Building a superpotential for the field of an exponential charge, one function at a time

In the continuum in three dimensions, H = −½∇² + V(r) in atomic units, with V(r) = −1/r + (1/r + 0.1)e^(−0.2r). Bound the lowest level E with ℓ = 0 and with ℓ = 1 by factorizing H. Errors are relative to the binding energy.

Bounds are rounded outwards (lower ones down, upper ones up). Errors come from the printed numbers, unless stated otherwise.

For ℓ = 0 and any φ(r), let A = d/dr − 1/r + φ. On reduced radial functions H = ½A†A + L, where L = V + ½(φ′ + 2φ/r − φ²), so E ≥ inf L (Barta), as A†A ≥ 0. If the solution of Au = 0 has a finite norm and energy, it gives the upper bound ⟨L⟩. Maximizing inf L is a convex problem. Of 27 candidate terms, each step adds the one that does best and can be rounded and proved in interval arithmetic, with near ties going to the shorter formula. A few of the others, picked by rank, are compared with it, using unrounded and uncertified optima. The tables give each step's bounds, L at a few radii, and the time to round and prove the lower bound. Errors are measured from the middle of the node count's interval.

1. Alone, r/(400 + r²) leaves an error of 1.4%. Using r/√(100 + r²) instead would make it 1.3 times as large, and using r e^(−0.05r) instead would make it 1.4 times as large. With φ = 9.05r/(400 + r²), L = −1/r + e^(−0.2r)/r + 0.1e^(−0.2r) + 13.575/(400 + r²) − 50.00125r²/(400 + r²)² ≥ −0.06608, tightest at r ≈ 0 and 12. Here u = r (400 + r²)^(−4.525).
2. Adding r e^(−0.04r²) removes 56% of the error. That gain would be 97% as large with r e^(−0.5r), 89% with a constant and 80% with 1/r. With φ = 8.7r/(400 + r²) + 0.0013r e^(−0.04r²), L = −1/r + e^(−0.2r)/r + 0.1e^(−0.2r) + 0.00195e^(−0.04r²) − 0.000052r²e^(−0.04r²) − 0.000000845r²e^(−0.08r²) + 13.05/(400 + r²) − 0.01131r²e^(−0.04r²)/(400 + r²) − 46.545r²/(400 + r²)² ≥ −0.06556, tightest at r ≈ 9.8. Here u = r (400 + r²)^(−4.35) exp(0.01625e^(−0.04r²)).
3. Adding r e^(−0.0025r²) removes 88% of the error. That gain would be 70% as large with r/√(400 + r²), 5.0% with 1/(2 + r) and 4.1% with a constant. With φ = 14.53r/(400 + r²) + 0.00128r e^(−0.04r²) − 0.0144r e^(−0.0025r²), φ′ = −14.53(20 + r)(r − 20)/(400 + r²)² + 0.0000512(25 − 2r²)e^(−0.04r²) + 0.000072(r² − 200)e^(−0.0025r²) and L ≥ −0.065198, tightest at r ≈ 6.9.
4. Adding r e^(−0.25r²) removes 33% of the error. That gain would be 97% as large with r e^(−0.5r). With φ = 14.53r/(400 + r²) + 0.00114r e^(−0.04r²) − 0.014416r e^(−0.0025r²) + 0.0002r e^(−0.25r²), φ′ = −14.53(20 + r)(r − 20)/(400 + r²)² + 0.0000456(25 − 2r²)e^(−0.04r²) + 0.00007208(r² − 200)e^(−0.0025r²) + 0.0001(2 − r²)e^(−0.25r²) and L ≥ −0.065181, tightest at r ≈ 2.3, 6.1 and 10.

A validated node count gives −0.065146557 < E < −0.065146556.
step | lower | error | upper | error | L(1) | L(4.6) | L(8.1) | L(13) | L(20) | time
1 | −0.06608 | 1.4% | −0.065117 | 0.045% | −0.06585 | −0.06464 | −0.06521 | −0.06602 | −0.06153 | 30 ms
2 | −0.06556 | 0.63% | −0.065080 | 0.10% | −0.06535 | −0.06535 | −0.06552 | −0.06516 | −0.06003 | 40 ms
3 | −0.065198 | 0.079% | −0.06514642 | 0.00021% | −0.065116 | −0.065135 | −0.065194 | −0.065142 | −0.064841 | 0.1 s
4 | −0.065181 | 0.053% | −0.06514638 | 0.00027% | −0.065142 | −0.065167 | −0.065171 | −0.065124 | −0.064813 | 0.2 s

Refitting without one term multiplies the final unrounded error by 27 (r/(400 + r²)), 15 (r e^(−0.04r²)), 11 (r e^(−0.0025r²)) and 1.5 (r e^(−0.25r²)).

For ℓ = 1, L = V + ½(φ′ + 4φ/r − φ²).

1. Alone, r/(400 + r²) leaves an error of 2.3%. Using r/√(100 + r²) instead would make it 1.2 times as large, and using r e^(−0.05r) instead would make it 1.3 times as large. With φ = 8.1r/(400 + r²), L = −1/r + e^(−0.2r)/r + 0.1e^(−0.2r) + 20.25/(400 + r²) − 40.905r²/(400 + r²)² ≥ −0.0496, tightest at r ≈ 14. Here u = r² (400 + r²)^(−4.05).
2. Adding r e^(−0.0025r²) removes 45% of the error. That gain would be 70% as large with r e^(−0.02r). With φ = 12r/(400 + r²) − 0.00963r e^(−0.0025r²), L = −1/r − 0.024075e^(−0.0025r²) + 0.000024075r²e^(−0.0025r²) − 0.00004636845r²e^(−0.005r²) + e^(−0.2r)/r + 0.1e^(−0.2r) + 30/(400 + r²) + 0.11556r²e^(−0.0025r²)/(400 + r²) − 84r²/(400 + r²)² ≥ −0.04909, tightest at r ≈ 0 and 16. Here u = r² (400 + r²)⁻⁶ exp(−1.926e^(−0.0025r²)).
3. Adding r e^(−0.04r²) removes 84% of the error. That gain would be 95% as large with e^(−0.2r). With φ = 12.84r/(400 + r²) − 0.01252r e^(−0.0025r²) + 0.001r e^(−0.04r²), φ′ = −12.84(20 + r)(r − 20)/(400 + r²)² + 0.0000626(r² − 200)e^(−0.0025r²) + 0.00004(25 − 2r²)e^(−0.04r²) and L ≥ −0.04857, tightest at r ≈ 12 and 28.

A validated node count gives −0.048471726 < E < −0.048471725.
step | lower | error | upper | error | L(4) | L(8.2) | L(12) | L(18) | L(30) | time
1 | −0.0496 | 2.3% | −0.04828 | 0.40% | −0.0478 | −0.0482 | −0.0494 | −0.0486 | −0.0392 | 20 ms
2 | −0.04909 | 1.3% | −0.0484624 | 0.019% | −0.04756 | −0.04771 | −0.04871 | −0.04900 | −0.04694 | 40 ms
3 | −0.04857 | 0.20% | −0.04847131 | 0.00086% | −0.048369 | −0.048518 | −0.048568 | −0.048292 | −0.048431 | 0.1 s

These factorizations alone put the excitation energy between 0.01657 and 0.01671.